Choosing moments to bound the energy of a C₁₄H₁₂ non-Kekulé diradical with two hexagons in the Hubbard model

The molecule is C₁₄H₁₂, with the SMILES [CH2]c1ccc2cc(C=C)c([CH2])cc2c1. Its 14 carbons, numbered in that order, have one π orbital each, and the 15 bonds are 1–2–…–9, 10–11, 12–13–14, 2–14, 5–13, 7–10 and 10–12. The Hamiltonian is H = −t Σ hᵢⱼ + U Σ nᵢ↑nᵢ↓, where hᵢⱼ = Σσ (c†ᵢσ cⱼσ + h.c.) hops along a bond. Here t = 1 and U = 1, so energies are in units of t.

E₀ is the lowest energy of this finite lattice model with 14 π electrons. Which of nine families of constraints raise a lower bound on it most cheaply?

Bounds are rounded outwards (lower ones down, upper ones up), and in the table of candidates, shares between 1.5% and 2% are rounded down. Unless stated otherwise, gaps and percentages come from the printed numbers.

The Hückel levels are ±2.398, ±1.960, ±1.414 (twice), ±1, ±0.638 and 0 (twice), so 14 free electrons leave an open shell, with two in the two orbitals at 0, at a total of −17.65. With the interaction, the best determinant found, with Sᶻ = 1, gives E₀ ≤ −14.3623, and a matrix-product state of bond dimension 200 gives E₀ ≤ −14.5756. Their difference, 0.2133, serves as the correlation energy.

A ground state makes the matrix ⟨A†B⟩ positive semidefinite for A, B in any list of operators, and has ⟨A†(Σnᵢ − 14)⟩ = 0, so the least ⟨H⟩ under these conditions is a lower bound. The first list has 1, cᵢσ, nᵢ, nᵢ↑nᵢ↓, cᵢ↑cᵢ↓, the spins Sᵢ and their adjoints. Averaging over spin rotations and particle–hole conjugation leaves 426 unknown moments, and the bound is −17.6496, which up to rounding is no better than dropping the interaction. No state has the optimal moments found. They make atom 8 empty, single and double with probabilities p₀ = 0.000, p₁ = 1.000 and p₂ = 0.000, for which Cauchy–Schwarz limits √(⟨h₇₈⟩² + ⟨h₈₉⟩²) to √(8p₁)(√p₀ + √p₂) = 0.00, yet they have √(0.909² + 1.746²) = 1.97.

At atom 2 the equations of motion are
  [c₂↑, H] = −c₁↑ − c₃↑ − c₁₄↑ + n₂↓c₂↑,
  [n₂↓c₂↑, H] = n₂↓c₂↑ − (n₂↓c₁↑ − S⁻₂c₁↓ + c†₁↓c₂↑c₂↓) − (n₂↓c₃↑ − S⁻₂c₃↓ + c†₃↓c₂↑c₂↓) − (n₂↓c₁₄↑ − S⁻₂c₁₄↓ + c†₁₄↓c₂↑c₂↓).
They suggest some of these nine candidates, each taken together with adjoints, spin-rotated images and i ↔ j:
- Hubbard operators: nᵢ↓cᵢ↑ on the 14 atoms
- bond hops: c†ᵢσ cⱼσ′ on the 15 bonds
- spin-dressed electrons: Sᶻᵢcⱼ↑ + S⁻ᵢcⱼ↓ on the 15 bonds
- charge-dressed electrons: nᵢcⱼ↑ on the 15 bonds
- pair-dressed holes: c†ⱼ↓cᵢ↑cᵢ↓ on the 15 bonds
- spin-3/2 operators: S⁺ᵢcⱼ↓ on the 15 bonds
- exchange operators: Sᵢ·Sⱼ on the 15 bonds
- distant spin dressings: Sᶻᵢcₖ↑ + S⁻ᵢcₖ↓ on the 21 pairs i, k two bonds apart
- three-site density matrices: ρ ⪰ 0 on the 21 connected triples

Each round tries every candidate left. The table gives the share of the remaining gap that it closes, and in brackets the moments that it adds. Of those that close at least 2% and a third of the round's largest share, the best per added moment is kept. A row ends when its family is kept, and too large means over 3500 moments. Nothing tried in round 5 reaches 2%, so we stop there. Figures for sets whose bounds aren't printed use unrounded values.

candidate | round 1 | round 2 | round 3 | round 4 | round 5
Hubbard operators | 88% (134)
bond hops | 69% (579) | 0% (579) | 1% (558) | 1.7% (516) | too large
spin-dressed electrons | 0% (384) | 59% (549)
charge-dressed electrons | 54% (384) | 14% (549) | 9% (885) | too large | too large
pair-dressed holes | 45% (348) | 9% (528) | 6% (906) | too large | too large
spin-3/2 operators | 0% (246) | 0% (231) | 5% (168) | <0.1% (102) | 0% (102)
exchange operators | 0% (285) | 0% (285) | 0% (285) | 0% (285) | 0% (222)
distant spin dressings | 0% (641) | 44% (887) | 30% (1433)
three-site density matrices | 59% (771) | 9% (714) | 11% (609) | 5% (567)

round | added | moments | largest block | seconds for the kept set | E₀ ≥ | gap/correlation energy
1 | Hubbard operators | 560 | 28 | 0.2 | −14.9511 | 176%
2 | spin-dressed electrons | 1109 | 58 | 0.9 | −14.7311 | 73%
3 | distant spin dressings | 2542 | 100 | 8.8 | −14.6841 | 51%
4 | three-site density matrices | 3109 | 100 | 22 | −14.6791 | 49%

The spin-dressed electrons work together with the Hubbard operators: they raise the bound by under 0.001 in round 1, but by 0.2200 in round 2. Once the Hubbard operators are in, the gain from bond hops falls from 2.133 to under 0.001. Leaving one family out of the final set multiplies its gap by 3.6 (Hubbard operators), 1.88 (spin-dressed electrons), 1.34 (distant spin dressings) and 1.05 (three-site density matrices).

Here are some uncertified moments of the optima found, beside the trial state's. Spin correlations are left out where the energy needn't fix them yet.

moment | round 1 | round 2 | round 4 | trial state
⟨n₁↑n₁↓⟩ | 0.097 | 0.126 | 0.131 | 0.138
⟨n₂↑n₂↓⟩ | 0.210 | 0.216 | 0.219 | 0.223
⟨n₃↑n₃↓⟩ | 0.176 | 0.194 | 0.198 | 0.210
⟨n₄↑n₄↓⟩ | 0.194 | 0.205 | 0.208 | 0.214
⟨n₅↑n₅↓⟩ | 0.189 | 0.210 | 0.209 | 0.221
⟨h₁₂⟩ | 1.286 | 1.243 | 1.239 | 1.223
⟨h₂₃⟩ | 0.953 | 0.971 | 0.966 | 0.969
⟨h₂,₁₄⟩ | 1.074 | 1.097 | 1.103 | 1.116
⟨h₃₄⟩ | 1.474 | 1.479 | 1.482 | 1.491
⟨h₄₅⟩ | 1.054 | 1.057 | 1.057 | 1.053
⟨S₁·S₂⟩ | – | −0.205 | −0.199 | −0.189
⟨S₂·S₃⟩ | – | −0.119 | −0.111 | −0.108
⟨S₂·S₁₄⟩ | – | −0.156 | −0.148 | −0.148
⟨S₃·S₄⟩ | – | −0.270 | −0.267 | −0.264

The mean occupations per one-electron orbital, each rounded on its own, are:

level | round 1 | round 2 | round 4 | trial state
−2.398 | 1.995 | 1.992 | 1.991 | 1.992
−1.960 | 1.992 | 1.990 | 1.990 | 1.989
−1.414 | 1.985 | 1.986 | 1.985 | 1.986
−1.000 | 1.970 | 1.975 | 1.977 | 1.976
−0.638 | 1.931 | 1.955 | 1.960 | 1.967
0.000 | 1.000 | 1.000 | 1.000 | 1.000
0.638 | 0.069 | 0.045 | 0.040 | 0.033
1.000 | 0.030 | 0.025 | 0.023 | 0.023
1.414 | 0.015 | 0.014 | 0.015 | 0.014
1.960 | 0.008 | 0.010 | 0.010 | 0.011
2.398 | 0.005 | 0.007 | 0.009 | 0.009

With the multipliers checked in interval arithmetic, the families kept give −14.6791 ≤ E₀ ≤ −14.5756. For other values of U, here is the bracket with the first list and Hubbard operators, and the share of it that one more family closes.

U | 2 | 4 | 8 | 16
E₀ ≤ | −11.994 | −8.267 | −4.705 | −2.448
E₀ ≥ | −12.803 | −9.727 | −6.315 | −3.555
bond hops | 0.1% | 1% | 1% | 1%
spin-dressed electrons | 57% | 52% | 53% | 56%
charge-dressed electrons | 17% | 19% | 19% | 16%
pair-dressed holes | 8% | 6% | 5% | 2%
spin-3/2 operators | 0% | 0% | 0% | 0%
exchange operators | 0% | 0% | 0% | 0%
distant spin dressings | 36% | 27% | 19% | 10%
three-site density matrices | 13% | 19% | 28% | 36%